Density-matrix bounds for BeCl as its bond stretches, (9e, 8o)

The bond length is set to r = 1.6, 1.84, 2.2, 2.7, 3.1, 3.7 and 4.6 Å. At each point H is the Coulomb Hamiltonian of 9 electrons in the 8 natural orbitals of a ²A₁ CASSCF/cc-pVDZ solution, with 6 inner orbitals (4 a₁, 1 b₁, 1 b₂) kept full. This finite model is defined by its integrals in double precision, and its lower bounds say nothing about the continuum.

Orbitals at 1.84 Å (C2v labels; main atomic weights; outer means beyond the valence shells):
1 (a₁): σ on Cl; Cl 3s 87%
2 (b₁), 3 (b₂): Cl 3pπ
4 (a₁): σ on Cl; Cl 3p 84%
5 (a₁): σ on Be; Be 2s 73%, Be 2p 23%
6 (a₁): outer Cl dσ
7 (b₁), 8 (b₂): outer Cl dπ

E(r) is H's lowest doublet eigenvalue, in millihartree (mEh) from −474.175 hartree. The correlation energy will mean its depth below Φ, the high-spin determinant of these orbitals with most weight in that state. How do the lower bounds hold up along this path, and what do they prove about its shape?

Energy bounds are rounded outwards (lower ones down, upper ones up). The gaps and percentages that follow come from the printed numbers.

⟨H⟩ is linear in the one- and two-electron density matrices (the moments), so its minimum under conditions that every state obeys is a lower bound, here certified in interval arithmetic. The minimizing moments are called the optimum. With annihilators a, occupations n = a†a and their total N, ⟨B†B⟩ ≥ 0 for any linear combination B of monomials aa (D), a†a† (Q) or a†a (G). For aaa (T1) or a†aa (T2), the three-electron terms cancel in ⟨B†B + BB†⟩ ≥ 0. With S_z = S = 1/2, the sum rules are ⟨X(N↑ − 5)⟩ = ⟨X(N↓ − 4)⟩ = ⟨XS₊⟩ = 0 for X = 1 or a†a.

Full CI gives the trial state Ψ (²A₁), which is numerically exact, so the gaps below are the lower bounds' own slack.
r | natural occupations | weight of Φ | correlation energy | E ≤
1.6 Å | 2.00 1.99 1.99 1.98 1.00 0.02 0.02 0.02 | 0.97 | 55.3 | −30.522
1.84 Å | 2.00 1.99 1.99 1.97 1.00 0.02 0.02 0.02 | 0.97 | 53.9 | −53.396
2.2 Å | 2.00 1.99 1.99 1.97 1.00 0.02 0.02 0.02 | 0.97 | 51.9 | −22.071
2.7 Å | 2.00 1.99 1.99 1.96 1.00 0.03 0.01 0.01 | 0.97 | 51.5 | 41.088
3.1 Å | 1.99 1.99 1.99 1.88 1.01 0.12 0.01 0.01 | 0.90 | 68.6 | 76.936
3.7 Å | 1.99 1.99 1.99 1.89 1.01 0.11 0.01 0.01 | 0.93 | 49.2 | 87.739
4.6 Å | 1.99 1.99 1.99 1.89 1.01 0.11 0.01 0.01 | 0.93 | 48.1 | 88.175

Lower bounds, with each gap as a share of the correlation energy:
r | DQ | DQG | DQG+T1 | DQG+T1+T2
1.6 Å | −265 (424%) | −36.06 (10%) | −32.303 (3.2%) | −30.607 (0.15%)
1.84 Å | −284 (428%) | −58.76 (10%) | −55.093 (3.1%) | −53.470 (0.14%)
2.2 Å | −243 (426%) | −27.52 (10%) | −23.771 (3.3%) | −22.134 (0.12%)
2.7 Å | −165 (400%) | 34.67 (12%) | 38.97 (4.1%) | 41.015 (0.14%)
3.1 Å | −112.3 (276%) | 65.84 (16%) | 72.11 (7.0%) | 76.809 (0.19%)
3.7 Å | −149 (481%) | 78.59 (19%) | 84.62 (6.3%) | 87.669 (0.14%)
4.6 Å | −180 (558%) | 79.77 (17%) | 85.54 (5.5%) | 88.129 (0.096%)
mean seconds | 0.3 | 0.5 | 1.0 | 7.9

Next is the DQG optimum, uncertified. An eigenvalue is the least value of a condition's mean square over B with coefficients of norm 1 (– if above −10⁻⁵). At 4.6 Å another doublet is so close that the optimum may resemble a mixture of states.
r | DQG gap | largest difference from Ψ's occupations | T1 eigenvalue | T2 eigenvalue | gap closed by T1
1.6 Å | 5.538 | 0.0040 | −0.0045 | −0.0067 | 68%
1.84 Å | 5.364 | 0.0042 | −0.0047 | −0.0069 | 68%
2.2 Å | 5.449 | 0.0042 | −0.0046 | −0.0064 | 69%
2.7 Å | 6.418 | 0.0057 | −0.0043 | −0.0058 | 67%
3.1 Å | 11.096 | 0.034 | −0.0046 | −0.0069 | 57%
3.7 Å | 9.149 | 0.15 | −0.0044 | −0.0056 | 66%
4.6 Å | 8.405 | 0.17 | −0.0043 | −0.0048 | 69%

At 1.84 Å, Ψ has the leading weights |22221000⟩ 0.974, |21211110⟩ 0.0049, |22111101⟩ 0.0049 (digits are occupations of that point's natural orbitals, in order). The DQG optimum violates T2, for example on orbitals 2 [Cl 3pπ], 4 [σ on Cl], 6 [outer Cl dσ] and 7 [outer Cl dπ]. Take B₁ = a†₇↑a₇↓a₄↓ and B₂ = a†₆↑a₇↓a₂↓ (braces are anticommutators).
rounded mean of | Ψ | DQG
{B₁†, B₁} = n₄↓(1−n₇↑)n₇↓ + (1−n₄↓)n₇↑(1−n₇↓) = n₇↑ − n₄↓n₇↑ + n₄↓n₇↓ − n₇↑n₇↓ | 0.0037 | 0.0022
{B₂†, B₂} = n₂↓(1−n₆↑)n₇↓ + (1−n₂↓)n₆↑(1−n₇↓) | 0.0027 | −0.0003
{B₁†, B₂} = −[n₇↓ + (1−n₇↓)]a†₄↓a†₆↑a₇↑a₂↓ = −a†₄↓a†₆↑a₇↑a₂↓ | −0.0020 | −0.0031
The last column's −0.0003 for B₂ is already impossible, and the cross term makes it worse. For B = B₁ + B₂, ⟨B†B + BB†⟩ = 0.0022 − 0.0003 − 2×0.0031 = −0.0043, against 0.0024 in Ψ. Alone, this 2×2 block gives E ≥ −58.60, closing 3.0% of the gap.

That optimum also violates T1, for example on orbitals 2 [Cl 3pπ], 4 [σ on Cl], 6 [outer Cl dσ] and 7 [outer Cl dπ]. Take B₁ = a₆↑a₄↓a₂↑ and B₂ = a₇↑a₂↓a₂↑.
rounded mean of | Ψ | DQG
{B₁†, B₁} = n₂↑n₄↓n₆↑ + (1−n₂↑)(1−n₄↓)(1−n₆↑) = 1 − n₂↑ − n₄↓ − n₆↑ + n₂↑n₄↓ + n₂↑n₆↑ + n₄↓n₆↑ | 0.0052 | 0.0057
{B₂†, B₂} = n₂↑n₂↓n₇↑ + (1−n₂↑)(1−n₂↓)(1−n₇↑) | 0.0026 | −0.0005
{B₁†, B₂} = [n₂↑ + (1−n₂↑)]a†₄↓a†₆↑a₇↑a₂↓ = a†₄↓a†₆↑a₇↑a₂↓ | 0.0020 | 0.0031
The last column's −0.0005 for B₂ is already impossible, and the cross term makes it worse. For B = B₁ − 2B₂, ⟨B†B + BB†⟩ = 0.0057 − 4×0.0005 − 4×0.0031 = −0.0087, against 0.0076 in Ψ. Alone, this 2×2 block gives E ≥ −58.69, closing 1.3% of the gap.

At 3.1 Å, where the DQG gap is largest in mEh, Ψ has the leading weights |22221000⟩ 0.896, |22211100⟩ 0.066, |22201200⟩ 0.022. The DQG optimum violates T1, for example on orbitals 4 [σ], 5 [σ*] and 6 [Be 2pσ]. For B = a₆↓a₅↓a₄↓, {B†, B} = n₄↓n₅↓n₆↓ + (1−n₄↓)(1−n₅↓)(1−n₆↓) = 1 − n₄↓ − n₅↓ − n₆↓ + n₄↓n₅↓ + n₄↓n₆↓ + n₅↓n₆↓ has the mean 0.001 in Ψ, but −0.002 in that optimum. Alone, this inequality gives E ≥ 65.94, closing 0.9% of the gap.

That optimum also violates T2, for example on orbitals 1 [Cl 3sσ], 2 [Cl 3pπ] and 8 [outer Cl dπ]. Take B₁ = a†₂↓a₈↑a₁↓ and B₂ = a†₂↑a₈↑a₁↑.
rounded mean of | Ψ | DQG
{B₁†, B₁} = n₁↓(1−n₂↓)n₈↑ + (1−n₁↓)n₂↓(1−n₈↑) = n₂↓ − n₁↓n₂↓ + n₁↓n₈↑ − n₂↓n₈↑ | 0.0037 | 0.0016
{B₂†, B₂} = n₁↑(1−n₂↑)n₈↑ + (1−n₁↑)n₂↑(1−n₈↑) | 0.0021 | −0.0002
{B₁†, B₂} = −[n₈↑ + (1−n₈↑)]a†₁↓a†₂↑a₂↓a₁↑ = −a†₁↓a†₂↑a₂↓a₁↑ | 0.0011 | 0.0025
The last column's −0.0002 for B₂ is already impossible, and the cross term makes it worse. For B = B₁ − B₂, ⟨B†B + BB†⟩ = 0.0016 − 0.0002 − 2×0.0025 = −0.0036, against 0.0036 in Ψ. Alone, this 2×2 block gives E ≥ 65.91, closing 0.6% of the gap.

At 4.6 Å, Ψ has the leading weights |22221000⟩ 0.933, |22201200⟩ 0.052, |11222010⟩ 0.0037. The DQG optimum violates T1, for example on orbitals 2 [Cl 3pπ] and 7 [outer Cl dπ]. For B = a₇↑a₂↓a₂↑, {B†, B} = n₂↑n₂↓n₇↑ + (1−n₂↑)(1−n₂↓)(1−n₇↑) = 1 − n₂↑ − n₂↓ − n₇↑ + n₂↑n₂↓ + n₂↑n₇↑ + n₂↓n₇↑ has the rounded mean 0.000 in Ψ, but −0.002 in that optimum. Alone, this inequality, the better of two tried, gives E ≥ 79.97, closing 2.4% of the gap.

One point's lower bound and another's upper bound enclose E(4.6 Å) − E(1.84 Å), which the trial energies put at 141.571.
conditions | at least | at most | width over that
DQG | 79.77 − (−53.396) = 133.166 | 88.175 − (−58.76) = 146.935 | 9.7%
DQG+T1 | 85.54 − (−53.396) = 138.936 | 88.175 − (−55.093) = 143.268 | 3.1%
DQG+T1+T2 | 88.129 − (−53.396) = 141.525 | 88.175 − (−53.470) = 141.645 | 0.085%
DQG proves that 1.84 Å is the lowest of these points in this orbital space, whereas DQ cannot rule out 1.6 Å, 2.2 Å, 2.7 Å, 3.1 Å, 3.7 Å or 4.6 Å.